A sum of squares for two coupled anharmonic coordinates

(a) A particle in two dimensions has H = −∇² + V with V = x⁴/2 + x²y²/2 + y⁴ + 9x² (ħ²/2m = 1). E₀ is its lowest energy. Enclose E₀ between a sum of squares and a Gaussian.
(b) As in (a), with V = x⁴/2 + x²y² + y⁴ + 9x².
(c) As in (a), with V = x⁴/2 + 8x²y² + y⁴ + 9x².

Bounds are rounded outwards (lower ones down, upper ones up). Gaps and percentages come from the rounded numbers as printed.

(a) For any real vector field W, H = ΣAᵢ†Aᵢ + U with Aᵢ = ∂ᵢ + Wᵢ and U = V + div W − |W|². So E₀ ≥ min U.

W = (x, y) has div W = 2 and |W|² = x² + y², so
  U = x⁴/2 + x²y²/2 + y⁴ + 8x² − y² + 2
    = (1/2)(x² − y²/2)² + (7/8)(y² − 4/7)² + x²y² + 8x² + 12/7
and E₀ ≥ 12/7 > 1.714.

W = (31x/10, 11y/10) has div W = 21/5 and |W|² = 961x²/100 + 121y²/100, so
  U = x⁴/2 + x²y²/2 + y⁴ − 61x²/100 − 121y²/100 + 21/5
    = (1/2)(x² + 2y²/5 − 61/100)² + (23/25)(y² − 21/40)² + x²y²/10 + 30083/8000
and E₀ ≥ 30083/8000 > 3.760.

Upper bound. Let ψ² be Gaussian with variances (α, β) and mean 0, so that its kinetic energy is 1/(4α) + 1/(4β). Here ⟨V⟩ = 3α²/2 + αβ/2 + 3β² + 9α. With α = 1/6 and β = 1/3, E₀ ≤ (3/2 + 3/4) + (1/24 + 1/36 + 1/3 + 3/2) = 299/72 < 4.153.

So 3.760 ≤ E₀ ≤ 4.153, a gap of 9.5% of the zero-point energy. Numerically (uncertified) E₀ ≈ 4.1297. On the same scale the lower bounds 1.714 and 3.760 miss it by 58% and 9.0%, and the upper by 0.56%.

(b) W = (x, y) has div W = 2 and |W|² = x² + y², so
  U = x⁴/2 + x²y² + y⁴ + 8x² − y² + 2
    = x⁴/2 + (y² − 1/2)² + x²y² + 8x² + 7/4
and E₀ ≥ 7/4 = 1.75.

W = (25x/8, 9y/8) has div W = 17/4 and |W|² = 625x²/64 + 81y²/64, so
  U = x⁴/2 + x²y² + y⁴ − 49x²/64 − 81y²/64 + 17/4
    = (1/2)(x² + y² − 49/64)² + (1/2)(y² − 1/2)² + 31391/8192
and E₀ ≥ 31391/8192 > 3.831.

Upper bound. Here ⟨V⟩ = 3α²/2 + αβ + 3β² + 9α. With α = 1/6 and β = 1/3, E₀ ≤ (3/2 + 3/4) + (1/24 + 1/18 + 1/3 + 3/2) = 301/72 < 4.181.

So 3.831 ≤ E₀ ≤ 4.181, a gap of 8.4% of the zero-point energy. Numerically (uncertified) E₀ ≈ 4.1576. On the same scale the lower bounds 1.750 and 3.831 miss it by 58% and 7.9%, and the upper by 0.56%.

(c) W = (x, y) has div W = 2 and |W|² = x² + y², so
  U = x⁴/2 + 8x²y² + y⁴ + 8x² − y² + 2
    = x⁴/2 + (y² − 1/2)² + 8x²y² + 8x² + 7/4
and E₀ ≥ 7/4 = 1.75.

W = (25x/8, y) has div W = 33/8 and |W|² = 625x²/64 + y², so
  U = x⁴/2 + 8x²y² + y⁴ − 49x²/64 − y² + 33/8
    = (1/2)(x² + 5y²/4 − 49/64)² + (7/32)(y² − 11/112)² + 27x²y²/4 + 6863/1792
and E₀ ≥ 6863/1792 > 3.829.

Upper bound. Here ⟨V⟩ = 3α²/2 + 8αβ + 3β² + 9α. With α = 3/20 and β = 3/10, E₀ ≤ (5/3 + 5/6) + (27/800 + 9/25 + 27/100 + 27/20) = 3611/800 < 4.514.

So 3.829 ≤ E₀ ≤ 4.514, a gap of 15% of the zero-point energy. Numerically (uncertified) E₀ ≈ 4.4836. On the same scale the lower bounds 1.750 and 3.829 miss it by 61% and 15%, and the upper by 0.68%.